Partition function of an Ising antiferromagnet on a 3×3 torus

Spins σ = ±1 on sites a to i have H = −ΣJσσ′ over 18 bonds.
J = −1: ab, ac, ad, ag, bc, be, bh, cf, ci, de, df, dg, ef, eh, fi, gh, gi, hi
Bound ln Z at kT = 1.

Bounds are rounded outwards (lower ones down, upper ones up), and the gaps between them come from the printed numbers.

As a trial state, keep only the tree ac, bh, ci, de, dg, eh, fi, hi. Correlations multiply along it, with t = tanh(1) = 0.7616, so the other bonds' J⟨σσ⟩ are: ab via cih, −t⁴; ad via cihe, t⁵; ag via cihed, −t⁶; bc via hi, t³; be via h, −t²; cf via i, −t²; df via ehi, −t⁴; ef via hi, t³; gh via de, t³; gi via deh, −t⁴. Gibbs–Bogoliubov adds (−2t² + 3t³ − 3t⁴ + t⁵ − t⁶)/T to 9 ln 2 + 8 ln cosh(1), so ln Z ≥ 8.925. Retuning the tree's correlations gives 9.184, with bh moving most, to −0.27.

If a random tree contains each bond with probability ρ, then H is the mean of tree models with couplings J/ρ, and convexity bounds ln Z from above. With the three trees
ab, ac, ag, be, de, fi, gh, gi
ad, bc, ci, df, dg, eh, fi, hi
ac, ad, bh, cf, ci, dg, ef, hi
equally likely, ln Z ≤ 9 ln 2 + 4 ln cosh(3) + 4 ln cosh(3/2) ≤ 18.898. Over all 11,664 spanning trees, ρ is the effective resistance: 4/9 on every bond. That gives 18.782.

Any n sites can hold Σρ ≤ n − 1, and within that limit the best ρ evens out |J|/ρ. The densest part is the whole graph, with Σ|J| = 18 for eight tree bonds. So ln Z ≤ 9 ln 2 + 8 ln cosh(9/4) ≤ 18.782, whatever the signs.

Splitting Z by the relative signs of some spins merges them into one, which feels the sum of their fields. Each line bounds one branch's ln Z with its own best ρ, after any constant ΣJσσ′/T among the merged spins.
a = b: field −2c − d − e − g − h; −1 + 8 ln 2 + 7 ln cosh(17/7) ≤ 16.7474
a = −b: field −d + e − g + h; 1 + 8 ln 2 + 6 ln cosh(13/6) + ln cosh(2) ≤ 16.7896
a = b = d: field −2c − 2e − f − 2g − h; −2 + 7 ln 2 + 6 ln cosh(8/3) ≤ 14.7221
a = b = −d: field −2c + f − h; 7 ln 2 + 6 ln cosh(2) ≤ 12.8021
a = −b = d: field −f − 2g + h; 7 ln 2 + 6 ln cosh(2) ≤ 12.8021
a = −b = −d: field 2e + f + h; 2 + 7 ln 2 + 6 ln cosh(2) ≤ 14.8021
a = b = d = e: field −2c − 2f − 2g − 2h; −4 + 6 ln 2 + 5 ln cosh(14/5) ≤ 10.7117
a = b = d = −e: field −2c − 2g; 6 ln 2 + 5 ln cosh(2) ≤ 10.7839
a = b = −d = e: field −2c − 2h; 6 ln 2 + 5 ln cosh(2) ≤ 10.7839
a = b = −d = −e: field −2c + 2f; 6 ln 2 + 2 ln cosh(5/2) + ln cosh(2) + 2 ln cosh(3/2) ≤ 10.8220
a = −b = d = e: field −2f − 2g; 6 ln 2 + 5 ln cosh(2) ≤ 10.7839
a = −b = d = −e: field −2g + 2h; 6 ln 2 + 2 ln cosh(5/2) + ln cosh(2) + 2 ln cosh(3/2) ≤ 10.8220
a = −b = −d = e: field 0; 4 + 6 ln 2 + 4 ln cosh(3/2) ≤ 11.5807
a = −b = −d = −e: field 2f + 2h; 6 ln 2 + 5 ln cosh(2) ≤ 10.7839
The table sums Z over these branches and those of further splits, giving each its own retuned tree for the lower bound. The spins are picked greedily for the upper bound, in an untimed search. Gaps are relative to ln Z − 9 ln 2, which by enumeration is 4.413.
spins merged | ln Z ≥ | ln Z ≤ | gap | time
ab | 9.611 | 17.462 | 178% | 0.1 s
abd | 10.030 | 15.588 | 126% | 0.1 s
abde | 10.348 | 13.006 | 60% | 0.2 s
abdei | 10.449 | 12.810 | 54% | 0.3 s
abdeic | 10.547 | 11.671 | 25% | 0.6 s

Of six rings of 3 bonds, all are frustrated; of nine rings of 4 bonds, none is frustrated. Enumeration gives the levels −6 (×102), −2 (×144), 2 (×198), 6 (×48), … and ln Z = 10.651. Bethe's choice ρ = 1 gives 14.046, which the bounds already show to be too high. At other temperatures, without branching, ln Z is bounded as follows.
T | tree ≥ | exact | reweighted ≤
4 | 6.46 | 6.72 | 7.45
2 | 7.11 | 7.83 | 10.50
1/2 | 14.81 | 16.63 | 36.70
1/4 | 26.77 | 28.62 | 72.70